Shifting the density of three strictly correlated atoms on 8 sites of a square lattice

A finite lattice model has three atoms, at most one per site. The sites are A (4,0), B (3,1), C (1,2), D (2,2), E (3,2), F (0,3), G (1,3), H (2,3):

          A
        B
    C D E
  F G H

The soft-core pair energy 100/(1 + r⁶/64) is rounded to w = 98, 89, 50, 34, 11, 6, 3, 1, 0 at squared distances r² = 1, 2, 4, 5, 8, 10, 13, 18, 25. For 0 ≤ x ≤ 0.6 the mean occupations are ρ = A 0.1 + x, B 0.5, C 0.2, D 0.6 − x, E 1 − x, F 0.1 + x, G 0.2, H 0.3. A plan is a mixture of configurations (lists of occupied sites) with these means, and V(x) is the least mean repulsion of any plan.

The pair energies are
   B  C  D  E  F  G  H
A 89  3 11 34  0  1  3
B    34 89 98  3 11 34
C       98 50 89 98 89
D          98 34 89 98
E              6 34 89
F                98 50
G                   98

Lower bounds. For a potential u on the sites, let c be the least of repulsion minus summed u over the 56 configurations. Averaging over a plan gives V(x) ≥ c + Σ u_i ρ_i(x), a line of slope u_A + u_F − u_D − u_E. Each u below is optimal at the stated x, and a configuration that attains c is in brackets.
1. At x = 0, u = (5, 147, 108, 211, 211, 0, 69, 147) has c = 143 − 427 = −284 (ADE) and Σuρ = 491.1 − 417x, so V ≥ 207.1 − 417x.
2. At x = 0.6, u = (5, 46, 47, 12, 7, 0, 22, 13) has c = 126 − 98 = 28 (ABC) and Σuρ = 55.4 − 14x, so V ≥ 83.4 − 14x.
3. Lines 1 and 2 cross at x ≈ 0.31, where u = (0, 74, 60, 105, 93, 6, 42, 73) has c = 87 − 153 = −66 (ACE) and Σuρ = 235.9 − 192x, so V ≥ 169.9 − 192x.
4. Lines 1 and 3 cross at x ≈ 0.17, where u = (5, 100, 75, 131, 145, 0, 36, 114) has c = 87 − 225 = −138 (ACE) and Σuρ = 330.5 − 271x, so V ≥ 192.5 − 271x.
5. Lines 2 and 3 cross at x ≈ 0.49, where u = (39, 106, 47, 79, 74, 0, 29, 54) has c = 101 − 174 = −73 (ABG) and Σuρ = 209.7 − 114x, so V ≥ 136.7 − 114x.
6. Lines 1 and 4 cross at x = 0.1, where u = (5, 101, 108, 165, 178, 0, 69, 147) has c = 143 − 348 = −205 (ADE) and Σuρ = 407.5 − 338x, so V ≥ 202.5 − 338x.
7. Lines 3 and 4 cross at x ≈ 0.29, where u = (0, 90, 76, 121, 135, 6, 42, 115) has c = 87 − 211 = −124 (ACE) and Σuρ = 311.3 − 250x, so V ≥ 187.3 − 250x.
8. Lines 3 and 5 cross at x ≈ 0.43, where u = (39, 113, 54, 99, 87, 0, 36, 67) has c = 126 − 219 = −93 (ABH) and Σuρ = 244.9 − 147x, so V ≥ 151.9 − 147x.
9. Lines 2 and 5 cross at x ≈ 0.53, where u = (5, 72, 47, 45, 40, 0, 29, 20) has c = 101 − 106 = −5 (ABG) and Σuρ = 124.7 − 80x, so V ≥ 119.7 − 80x.
10. Lines 1 and 6 cross at x ≈ 0.06, where u = (5, 114, 108, 178, 178, 0, 69, 147) has c = 143 − 361 = −218 (ADE) and Σuρ = 421.8 − 351x, so V ≥ 203.8 − 351x.
11. Lines 4 and 6 cross at x ≈ 0.15, where u = (5, 100, 107, 163, 177, 0, 68, 146) has c = 87 − 289 = −202 (ACE) and Σuρ = 404.1 − 335x, so V ≥ 202.1 − 335x.
12. Lines 4 and 7 cross at x ≈ 0.25, where u = (0, 95, 76, 126, 140, 1, 37, 115) has c = 87 − 216 = −129 (ACE) and Σuρ = 320.3 − 265x, so V ≥ 191.3 − 265x.
13. Lines 5 and 8 cross at x ≈ 0.46, where u = (39, 113, 54, 93, 81, 0, 36, 61) has c = 101 − 188 = −87 (ABG) and Σuρ = 233.5 − 135x, so V ≥ 146.5 − 135x.

Upper bounds. At both ends, and wherever the highest line changes, a plan attains it:
x = 0: 0.3 DEH + 0.2 BCE + 0.2 BEG + 0.1 ADE + 0.1 BDE + 0.1 DEF costs 0.3·285 + 0.2·182 + 0.2·143 + 0.1·143 + 0.1·285 + 0.1·138 = 207.1.
Lines 1 and 10, x = 3.3/66 = 0.05: 0.2 BCE + 0.2 BEG + 0.2 DEH + 0.15 ADE + 0.15 DEF + 0.05 BDH + 0.05 BEH costs 0.2·182 + 0.2·143 + 0.2·285 + 0.15·143 + 0.15·138 + 0.05·221 + 0.05·221 = 186.25.
Lines 10 and 6, x = 1.3/13 = 0.1: 0.2 BCE + 0.2 BEG + 0.2 DEF + 0.1 ADE + 0.1 ADH + 0.1 BEH + 0.1 DEH costs 0.2·182 + 0.2·143 + 0.2·138 + 0.1·143 + 0.1·112 + 0.1·221 + 0.1·285 = 168.7.
Lines 6 and 11, x = 0.4/3 = 2/15: 7/30 DEF + 0.2 BEG + 1/6 BCE + 2/15 ADH + 2/15 BEH + 0.1 ADE + 1/30 CEH costs (7/30)·138 + 0.2·143 + (1/6)·182 + (2/15)·112 + (2/15)·221 + 0.1·143 + (1/30)·228 = 4723/30.
Lines 11 and 4, x = 9.6/64 = 0.15: 0.25 DEF + 0.2 BCE + 0.2 BEG + 0.15 ADH + 0.1 BEH + 0.05 ADE + 0.05 AEH costs 0.25·138 + 0.2·182 + 0.2·143 + 0.15·112 + 0.1·221 + 0.05·143 + 0.05·126 = 151.85.
Lines 4 and 12, x = 1.2/6 = 0.2: 0.2 ADH + 0.2 BCE + 0.2 BEG + 0.2 DEF + 0.1 AEH + 0.1 BEF costs 0.2·112 + 0.2·182 + 0.2·143 + 0.2·138 + 0.1·126 + 0.1·107 = 138.3.
Lines 12 and 7, x = 4/15: 7/30 BEF + 0.2 ADH + 0.2 BEG + 2/15 ACE + 2/15 DEF + 1/15 BCH + 1/30 AEH costs (7/30)·107 + 0.2·112 + 0.2·143 + (2/15)·87 + (2/15)·138 + (1/15)·157 + (1/30)·126 = 3619/30.
Lines 7 and 3, x = 17.4/58 = 0.3: 0.2 ACE + 0.2 ADH + 0.2 BEF + 0.2 BEG + 0.1 BFH + 0.1 DEF costs 0.2·87 + 0.2·112 + 0.2·107 + 0.2·143 + 0.1·87 + 0.1·138 = 112.3.
Lines 3 and 8, x = 18/45 = 0.4: 0.2 ACE + 0.2 BEF + 0.2 BFH + 0.1 ADF + 0.1 ADH + 0.1 AEG + 0.1 BEG costs 0.2·87 + 0.2·107 + 0.2·87 + 0.1·45 + 0.1·112 + 0.1·69 + 0.1·143 = 93.1.
Lines 8 and 13, x = 5.4/12 = 0.45: 0.25 BFH + 0.2 ACE + 0.15 ADF + 0.15 AEG + 0.15 BEF + 0.05 ABH + 0.05 BEG costs 0.25·87 + 0.2·87 + 0.15·45 + 0.15·69 + 0.15·107 + 0.05·126 + 0.05·143 = 85.75.
Lines 13 and 5, x = 9.8/21 = 7/15: 4/15 BFH + 0.2 ACE + 1/6 AEG + 1/6 BEF + 2/15 ADF + 1/30 ABG + 1/30 ABH costs (4/15)·87 + 0.2·87 + (1/6)·69 + (1/6)·107 + (2/15)·45 + (1/30)·101 + (1/30)·126 = 83.5.
Lines 5 and 9, x = 17/34 = 0.5: 0.3 BFH + 0.2 ACE + 0.1 ABG + 0.1 ADF + 0.1 AEF + 0.1 AEG + 0.1 BEF costs 0.3·87 + 0.2·87 + 0.1·101 + 0.1·45 + 0.1·40 + 0.1·69 + 0.1·107 = 79.7.
Lines 9 and 2, x = 36.3/66 = 0.55: 0.3 AEF + 0.3 BFH + 0.15 ABG + 0.15 ACE + 0.05 ADF + 0.05 BCG costs 0.3·40 + 0.3·87 + 0.15·101 + 0.15·87 + 0.05·45 + 0.05·143 = 75.7.
x = 0.6: 0.4 AEF + 0.3 BFH + 0.1 ABC + 0.1 ABG + 0.1 ACG costs 0.4·40 + 0.3·87 + 0.1·126 + 0.1·101 + 0.1·102 = 75.
Mixing neighbouring plans attains it in between, so V is exact throughout. Its greatest sag below its end-to-end chord is 28.75, and relative to that the largest gap was 111% with 2 lines, 33% with 3, 16% with 4, 11% with 5, 4.0% with 6 or 7, 3.9% with 8, 1.9% with 9, 0.99% with 10 or 11 and 0.44% with 12.

At a kink two potentials are optimal, so their difference stops a combination of counts n from fluctuating:
x | slope | in every optimal plan
0.05 | −417 → −351 | n(BDE) = 2
0.1 | −351 → −338 | n(BD) = 1
2/15 | −338 → −335 | n(AF) − n(D) = 0
0.15 | −335 → −271 | n(ABF) = 1
0.2 | −271 → −265 | n(CFGH) = 1
4/15 | −265 → −250 | 2n(FG) + n(ACH) = 2
0.3 | −250 → −192 | 8n(AFG) − 13n(EH) = −5
0.4 | −192 → −147 | n(AB) = 1
0.45 | −147 → −135 | n(DEH) = 1
7/15 | −135 → −114 | n(AF) − n(D) = 1
0.5 | −114 → −80 | n(CFG) = 1
0.55 | −80 → −14 | 33n(DE) + 26n(B) + 7n(GH) = 33, and also n(BDE) = 1
For any bias b between −417 and −351, V(x) − bx is least at x = 0.05.